Which excitation classes a density-matrix bound needs: FCO⁺, (6e, 5o)

The model geometry is linear, with these bond lengths in Å: C–O 1.12; C–F 1.19. H is the Coulomb Hamiltonian of 6 electrons in the 5 natural orbitals of a ¹A₁ CASSCF/cc-pVTZ solution, with 8 inner orbitals (6 a₁, 1 b₁, 1 b₂) kept full. This finite model is defined by its integrals in double precision, and its lower bounds say nothing about the continuum.

Orbitals (C2v labels; main atomic weights):
1 (a₁): σ on O; O 2p 50%, O 2s 45%
2 (b₁), 3 (b₂): π(C–O); O 2p 69%, C 2p 26%
4 (b₁), 5 (b₂): π*(C–O); C 2p 60%, O 2p 27%

The determinant Φ with occupations |22200⟩ lies at −211.8615 hartree. E is H's lowest singlet eigenvalue, in millihartree (mEh) from there, and −E will be called the correlation energy. If operators are sorted by whether each index is filled or empty in Φ, which classes tighten the lower bound?

Energy bounds are rounded outwards (lower ones down, upper ones up). The gaps and percentages that follow come from the printed numbers.

⟨H⟩ is linear in the one- and two-electron density matrices (the moments), so its minimum under conditions that every state obeys is a lower bound, here certified in interval arithmetic. The minimizing moments are called the optimum. With annihilators a, occupations n = a†a and their total N, ⟨B†B⟩ ≥ 0 for any linear combination B of monomials aa (D), a†a† (Q) or a†a (G). For aaa (T1) or a†aa (T2), the three-electron terms cancel in ⟨B†B + BB†⟩ ≥ 0. The moments are spin-invariant, and obey the sum rules ⟨X(N − 6)⟩ = ⟨XS_z⟩ = 0 for X = 1 or a†a.

Full CI (18 ¹A₁ functions) gives a state Ψ with the leading weights |22200⟩ 0.950, |21111⟩ 0.020, |20220⟩ 0.013, |22002⟩ 0.013, |02220⟩ 0.00094, |02202⟩ 0.00094 and occupations 1.996, 1.951, 1.951, 0.051, 0.051. Ψ proves E ≤ −88.391 and is numerically exact, so a lower bound's gap to that is its own slack. DQG gives E ≥ −90.90 in 0.04 s, a gap of 2.509 mEh, or 2.8% of the correlation energy.

Write o for an annihilator on the filled orbitals 1, 2 and 3, and v for one on the empty 4 and 5. The column Φ has ⟨B†B⟩, or ⟨B†B + BB†⟩, in Φ for a monomial B on distinct spin orbitals. Moments are uncertified. Barring one class of monomials from the B of DQG gives:
class | monomials | Φ | E ≥ without it | factor on the gap
oo (D) | C(6,2) = 15 | 1 | −92.08 | ×1.47
ov (D) | 6×4 = 24 | 0 | −90.97 | ×1.03
vv (D) | C(4,2) = 6 | 0 | −92.08 | ×1.47
o†o† (Q) | C(6,2) = 15 | 0 | −98.93 | ×4.20
o†v† (Q) | 6×4 = 24 | 0 | −92.62 | ×1.69
v†v† (Q) | C(4,2) = 6 | 1 | −97.83 | ×3.76
o†o (G) | 6×6 = 36 | 0 | −96.38 | ×3.18
o†v (G) | 6×4 = 24 | 0 | −312 | ×89.1
v†o (G) | 4×6 = 24 | 1 | −312 | ×89.1
v†v (G) | 4×4 = 16 | 0 | −93.97 | ×2.22

Without oo, the optimum violates D, for example on orbitals 2 [π(C–O)] and 4, 5 [π*(C–O)]. Take B₁ = a₂↓a₂↑, B₂ = a₄↓a₄↑ and B₃ = a₅↓a₅↑.
rounded mean of | Ψ | optimum
B₁†B₁ = n₂↑n₂↓ | 0.9654 | 0.9652
B₂†B₂ = n₄↑n₄↓ | 0.0151 | 0.0154
B₃†B₃ = n₅↑n₅↓ | 0.0151 | 0.0154
B₁†B₂ = a†₂↑a†₂↓a₄↓a₄↑ | −0.1141 | −0.1243
B₁†B₃ = a†₂↑a†₂↓a₅↓a₅↑ | −0.0131 | −0.0298
B₂†B₃ = a†₄↑a†₄↓a₅↓a₅↑ | 0.0039 | −0.0015
For B = B₁ + 6B₂ + 2B₃, the last column gives ⟨B†B⟩ = 0.9652 + 36×0.0154 + 4×0.0154 − 12×0.1243 − 4×0.0298 − 24×0.0015 = −0.0656, against 0.2414 in Ψ.

Without o†o†, the optimum violates Q, for example on orbitals 1 [σ on O], 2 [π(C–O)] and 4 [π*(C–O)]. Take B₁ = a†₄↑a†₄↓, B₂ = a†₂↑a†₂↓ and B₃ = a†₁↑a†₁↓.
rounded mean of | Ψ | optimum
B₁†B₁ = (1−n₄↑)(1−n₄↓) = 1 − n₄↑ − n₄↓ + n₄↑n₄↓ | 0.964 | 0.961
B₂†B₂ = (1−n₂↑)(1−n₂↓) = 1 − n₂↑ − n₂↓ + n₂↑n₂↓ | 0.014 | 0.012
B₃†B₃ = (1−n₁↑)(1−n₁↓) = 1 − n₁↑ − n₁↓ + n₁↑n₁↓ | 0.002 | 0.002
B₁†B₂ = a₄↓a₄↑a†₂↑a†₂↓ = a†₂↑a†₂↓a₄↓a₄↑ | −0.114 | −0.128
B₁†B₃ = a₄↓a₄↑a†₁↑a†₁↓ = a†₁↑a†₁↓a₄↓a₄↑ | −0.030 | −0.067
B₂†B₃ = a₂↓a₂↑a†₁↑a†₁↓ = a†₁↑a†₁↓a₂↓a₂↑ | 0.004 | −0.005
For B = B₁ + 4B₂ + 4B₃, the last column gives ⟨B†B⟩ = 0.961 + 16×0.012 + 16×0.002 − 8×0.128 − 8×0.067 − 32×0.005 = −0.535, against 0.196 in Ψ.

Without o†v, the optimum violates G, for example on orbitals 2, 3 [π(C–O)] and 4, 5 [π*(C–O)]. Take B₁ = a†₅↓a₃↓, B₂ = a†₄↓a₂↓ and B₃ = a†₂↑a₄↑.
rounded mean of | Ψ | optimum
B₁†B₁ = n₃↓(1−n₅↓) = n₃↓ − n₃↓n₅↓ | 0.974 | 0.899
B₂†B₂ = n₂↓(1−n₄↓) = n₂↓ − n₂↓n₄↓ | 0.974 | 0.899
B₃†B₃ = (1−n₂↑)n₄↑ = n₄↑ − n₂↑n₄↑ | 0.024 | 0.100
B₁†B₂ = a†₃↓a₅↓a†₄↓a₂↓ = −a†₃↓a†₄↓a₅↓a₂↓ | −0.018 | −0.001
B₁†B₃ = a†₃↓a₅↓a†₂↑a₄↑ = a†₂↑a†₃↓a₅↓a₄↑ | 0.080 | 0.297
B₂†B₃ = a†₂↓a₄↓a†₂↑a₄↑ = a†₂↑a†₂↓a₄↓a₄↑ | −0.114 | −0.298
For B = B₁ − B₂ − 3B₃, the last column gives ⟨B†B⟩ = 0.899 + 0.899 + 9×0.100 + 2×0.001 − 6×0.297 − 6×0.298 = −0.870, against 1.036 in Ψ.

Now add one three-index class to DQG. An eigenvalue is the least value of a condition's mean square over B with coefficients of norm 1, here at the DQG optimum (– if above −10⁻⁵).
class | monomials | Φ | eigenvalue | E ≥ | gap closed
ooo (T1) | C(6,3) = 20 | 1 | – | −90.90 | 0%
oov (T1) | C(6,2)×4 = 60 | 0 | −0.00058 | −90.78 | 4.8%
ovv (T1) | 6×C(4,2) = 36 | 0 | −0.00050 | −90.83 | 2.8%
vvv (T1) | C(4,3) = 4 | 1 | – | −90.90 | 0%
o†oo (T2) | 6×C(6,2) = 90 | 0 | – | −90.90 | 0%
o†ov (T2) | 6×6×4 = 144 | 0 | −0.0011 | −90.59 | 12%
o†vv (T2) | 6×C(4,2) = 36 | 1 | – | −90.90 | 0%
v†oo (T2) | 4×C(6,2) = 60 | 1 | – | −90.90 | 0%
v†ov (T2) | 4×6×4 = 96 | 0 | −0.00079 | −90.71 | 7.6%
v†vv (T2) | 4×C(4,2) = 24 | 0 | – | −90.90 | 0%

Within o†ov, the DQG optimum violates T2, for example on orbitals 2, 3 [π(C–O)] and 5 [π*(C–O)]. Take B₁ = a†₂↓a₅↓a₃↑ and B₂ = a†₂↑a₅↑a₃↑ (braces are anticommutators).
rounded mean of | Ψ | DQG
{B₁†, B₁} = (1−n₂↓)n₃↑n₅↓ + n₂↓(1−n₃↑)(1−n₅↓) = n₂↓ − n₂↓n₃↑ − n₂↓n₅↓ + n₃↑n₅↓ | 0.0072 | 0.0063
{B₂†, B₂} = (1−n₂↑)n₃↑n₅↑ + n₂↑(1−n₃↑)(1−n₅↑) | 0.0013 | 0.0009
{B₁†, B₂} = −[n₃↑ + (1−n₃↑)]a†₂↑a†₅↓a₅↑a₂↓ = −a†₂↑a†₅↓a₅↑a₂↓ | −0.0025 | −0.0033
In the last column the cross term's size exceeds the Cauchy–Schwarz limit √(0.0063×0.0009) = 0.0024. For B = B₁ + 2B₂, ⟨B†B + BB†⟩ = 0.0063 + 4×0.0009 − 4×0.0033 = −0.0033, against 0.0024 in Ψ. Alone, this 2×2 block gives E ≥ −90.87, closing 1.2% of the gap.

Two classes in the same B also bring their cross terms. The best six of the 21 pairs within T1 or T2:
pair | their separate shares | E ≥ | gap closed
o†ov with v†ov | 12% and 7.6% | −90.40 | 20%
o†oo with v†ov | 0% and 7.6% | −90.51 | 16%
o†ov with v†oo | 12% and 0% | −90.53 | 15%
o†oo with o†ov | 0% and 12% | −90.57 | 13%
ooo with ovv | 0% and 2.8% | −90.58 | 13%
o†ov with o†vv | 12% and 0% | −90.59 | 12%

Across o†oo and v†ov, the DQG optimum violates T2, for example on orbitals 2, 3 [π(C–O)] and 4 [π*(C–O)]. Take B₁ = a†₃↓a₃↑a₂↑ and B₂ = a†₄↓a₄↑a₂↑.
rounded mean of | Ψ | DQG
{B₁†, B₁} = n₂↑n₃↑(1−n₃↓) + (1−n₂↑)(1−n₃↑)n₃↓ = n₃↓ + n₂↑n₃↑ − n₂↑n₃↓ − n₃↑n₃↓ | 0.00687 | 0.00655
{B₂†, B₂} = n₂↑n₄↑(1−n₄↓) + (1−n₂↑)(1−n₄↑)n₄↓ | 0.00090 | 0.00125
{B₁†, B₂} = [n₂↑ + (1−n₂↑)]a†₃↑a†₄↓a₄↑a₃↓ = a†₃↑a†₄↓a₄↑a₃↓ | 0.00247 | 0.00330
In the last column the cross term's size exceeds the Cauchy–Schwarz limit √(0.00655×0.00125) = 0.00286. For B = B₁ − 2B₂, ⟨B†B + BB†⟩ = 0.00655 + 4×0.00125 − 4×0.00330 = −0.00165, against 0.00059 in Ψ. Alone, this 2×2 block gains next to nothing.

Across o†ov and v†oo, the DQG optimum violates T2, for example on orbitals 1 [σ on O], 2, 3 [π(C–O)] and 4, 5 [π*(C–O)]. Take B₁ = a†₅↓a₃↑a₁↑, B₂ = a†₄↓a₂↑a₁↑, B₃ = a†₃↓a₅↑a₁↑ and B₄ = a†₁↓a₄↑a₂↑, with {B₁†, B₄} = {B₃†, B₄} = 0.
rounded mean of | Ψ | DQG
{B₁†, B₁} = n₁↑n₃↑(1−n₅↓) + (1−n₁↑)(1−n₃↑)n₅↓ = n₅↓ + n₁↑n₃↑ − n₁↑n₅↓ − n₃↑n₅↓ | 0.963775 | 0.961347
{B₂†, B₂} = n₁↑n₂↑(1−n₄↓) + (1−n₁↑)(1−n₂↑)n₄↓ | 0.963775 | 0.961347
{B₃†, B₃} = n₁↑(1−n₃↓)n₅↑ + (1−n₁↑)n₃↓(1−n₅↑) | 0.015295 | 0.016972
{B₄†, B₄} = (1−n₁↓)n₂↑n₄↑ + n₁↓(1−n₂↑)(1−n₄↑) | 0.001612 | 0.001525
{B₁†, B₂} = −[n₁↑ + (1−n₁↑)]a†₃↑a†₄↓a₅↓a₂↑ = −a†₃↑a†₄↓a₅↓a₂↑ | −0.004835 | −0.006202
{B₁†, B₃} = −[n₁↑ + (1−n₁↑)]a†₃↑a†₃↓a₅↓a₅↑ = −a†₃↑a†₃↓a₅↓a₅↑ | 0.114126 | 0.119752
{B₂†, B₃} = [n₁↑ + (1−n₁↑)]a†₂↑a†₃↓a₅↑a₄↓ = a†₂↑a†₃↓a₅↑a₄↓ | −0.021338 | −0.026162
{B₂†, B₄} = [n₂↑ + (1−n₂↑)]a†₁↑a†₁↓a₄↓a₄↑ = a†₁↑a†₁↓a₄↓a₄↑ | −0.030184 | −0.031652
For B = 3B₁ − 2B₂ − 24B₃ − 40B₄, the last column gives ⟨B†B + BB†⟩ = 9×0.961347 + 4×0.961347 + 576×0.016972 + 1600×0.001525 + 12×0.006202 − 144×0.119752 − 96×0.026162 − 160×0.031652 = −0.032353, against 0.664183 in Ψ. Alone, this 4×4 block gains next to nothing.

From the best pair, classes are added according to the eigenvalue that they expose at the last optimum.
added | eigenvalue | spin-adapted operators | E ≥ | gap over −E | DQG gap closed | seconds
o†ov, v†ov | −0.0012 | 90 | −90.40 | 2.3% | 20% | 0.06
o†oo, o†vv | −0.0011 | 141 | −89.650 | 1.4% | 50% | 0.09
v†oo | −0.00085 | 165 | −89.107 | 0.81% | 71% | 0.1
v†vv, ooo, oov, ovv, vvv | not calculated | 225 | −89.098 | 0.80% | 72% | 0.1

With 40% of the operators, o†ov and v†ov bring 28% of what all of T1 and T2 bring.